Ground-state phase diagram of the hard-core lattice gas on the hcp lattice

The infinite hcp lattice consists of the integer points (x, y, z) with x − y ≡ 0 mod 3 for even z and x − y ≡ 1 mod 3 for odd z, with metric R² = x² + xy + y² + 2z². Each site has an occupation n = 0 or 1, and H = Σ V nᵢnⱼ − Σ μ nᵢ, counting each pair once, with couplings labelled by symmetry class. No two particles may form a pair of class 1 or 1′.

class | R² | example | pairs per site
1 | 3 | (0,0,0) to (1,1,0), Δz = 0 | 3
1′ | 3 | (0,0,0) to (1,0,1), Δz = ±1 | 3
2 | 6 | (0,0,0) to (0,2,1) | 3
4 | 9 | (0,0,0) to (2,1,1), Δz = ±1 | 6
4′ | 9 | (0,0,0) to (3,0,0), Δz = 0 | 3

Bound the ground-state energy per site, E₀, for all real V₂, V₄, V₄′ and μ.

With spatial averages θ = ⟨n⟩ and P = ⟨nᵢnⱼ⟩, the energy per site is E = −μθ + 3V₂P₂ + 6V₄P₄ + 3V₄′P₄′. An inequality that holds in every state of a small cluster can be averaged over all the cluster's symmetry images. That makes it a linear constraint on these moments in any configuration, periodic or not. Below, a, b, c, … are the values on a cluster's sites, in order, and brackets give the classes of their pairs.

On the right triangle a (0,0,0), b (3,0,0), c (1,0,1) [ac excluded; bc in class 2; ab in 4′], the integer N = a−b+c has ⟨N⟩ = θ and ⟨N²⟩ = 3θ − 2P₂ − 2P₄′, so N(N−1) ≥ 0 gives L₁ = θ − P₂ − P₄′ ≥ 0.
On the tetrahedron a (0,0,0), b (0,3,0), c (1,0,1), d (−1,1,1) [ac, ad, cd excluded; bc, bd in 4; ab in 4′], N = a−b+c+d has ⟨N⟩ = 2θ and ⟨N²⟩ = 4θ − 4P₄ − 2P₄′, so N(N−1) ≥ 0 gives L₂ = θ − 2P₄ − P₄′ ≥ 0.
On the tetrahedron a (2,−1,0), b (0,0,0), c (3,0,0), d (0,2,1) [ab, ac excluded; bd in 2; ad, cd in 4; bc in 4′], N = a+b+c−d has ⟨N⟩ = 2θ and ⟨N²⟩ = 4θ − 2P₂ − 4P₄ + 2P₄′, so N(N−1) ≥ 0 gives L₃ = θ − P₂ − 2P₄ + P₄′ ≥ 0.
On a (0,0,0), b (1,1,0), c (−1,2,0), d (0,3,0), e (1,0,1), f (−1,1,1), g (0,2,1) [ab, ac, ae, af, bc, bd, be, bg, cd, cf, cg, dg, ef, eg, fg excluded; ag, bf, ce in 2; de, df in 4; ad in 4′], N = a+b+c+d+e+f+g has ⟨N⟩ = 7θ and ⟨N²⟩ = 7θ + 6P₂ + 4P₄ + 2P₄′, so (N−1)(N−2) ≥ 0 gives L₄ = 1 − 7θ + 3P₂ + 2P₄ + P₄′ ≥ 0.
On a (0,0,0), b (1,1,0), c (−1,2,0), d (0,3,0), e (1,0,1), f (−1,1,1), g (2,1,1), k (0,2,1) [ab, ac, ae, af, bc, bd, be, bg, bk, cd, cf, ck, dk, ef, eg, ek, fk, gk excluded; ak, bf, ce, dg in 2; ag, cg, de, df in 4; ad, fg in 4′], N = a+b+c+d+e+f+g+k has ⟨N⟩ = 8θ and ⟨N²⟩ = 8θ + 8P₂ + 8P₄ + 4P₄′, so (N−1)(N−2) ≥ 0 gives L₅ = 1 − 8θ + 4P₂ + 4P₄ + 2P₄′ ≥ 0.

These, with the obvious P₂ ≥ 0, P₄ ≥ 0 and P₄′ ≥ 0, enclose a polytope with 6 vertices. As E is linear, its least value at a vertex bounds E₀ from below.

vertex | k with Lₖ = 0 | θ | P₂ | P₄ | P₄′ | E
I | 1, 2, 3 | 0 | 0 | 0 | 0 | 0
II | 1, 2, 4, 5 | 1/6 | 0 | 0 | 1/6 | (3V₄′ − μ)/6
III | 1, 3, 4, 5 | 1/4 | 1/4 | 0 | 0 | (3V₂ − μ)/4
IV | 1, 2, 3, 4 | 1/4 | 1/6 | 1/12 | 1/12 | (2V₂ + 2V₄ + V₄′ − μ)/4
V | 5 | 1/8 | 0 | 0 | 0 | −μ/8
VI | 2, 3, 4, 5 | 1/6 | 0 | 1/12 | 0 | (3V₄ − μ)/6

Periodic structures realize these:
I: the empty lattice.
II: particles only where 2x + 3z ≡ 1 mod 6 (6-site cell, space group P-62m).
III: particles only at (0,0,0), (0,2,1), with periods (0,0,2), (2,2,0), (−2,4,0) (8-site cell, D0₁₉ order).
IV: particles only where y + 2z ≡ 0 mod 4 (8-site cell, space group Pmmn).
V: particles only at (0,0,0), with periods (0,0,2), (2,2,0), (−2,4,0) (8-site cell, space group P-6m2).
VI: particles only where 4x − y ≡ 0, 7 mod 18 (12-site cell, space group P2₁/m).

As all 6 are realized, the bound is always exact. A realized vertex is a ground state wherever no adjacent vertex (in brackets) is lower, for example:
IV: μ ≥ 2V₂ + 2V₄ + V₄′ (I), 3V₄′ + μ ≥ 6V₂ + 6V₄ (II), V₂ ≥ 2V₄ + V₄′ (III), μ ≥ 6V₂ + 3V₄′ (VI).
V: μ ≥ 0 (I), 12V₄′ ≥ μ (II), 6V₂ ≥ μ (III), 12V₄ ≥ μ (VI).
VI: μ ≥ 3V₄ (I), V₄′ ≥ V₄ (II), 9V₂ ≥ 6V₄ + μ (III), 6V₂ + 3V₄′ ≥ μ (IV), μ ≥ 12V₄ (V).

The last table starts from the box in which each moment has its own range, and admits the Lₖ by cluster size. It counts the region's vertices and those that a structure realizes. The searches whose results were kept took 0.02 s, with candidate clusters and inequalities already listed.

inequalities | vertices | realized | relative volume
none | 16 | 1 | 23700
up to 3 sites | 8 | 1 | 3950
up to 4 sites | 6 | 1 | 823
up to 7 sites | 6 | 5 | 1.06
up to 8 sites | 6 | 6 | 1.00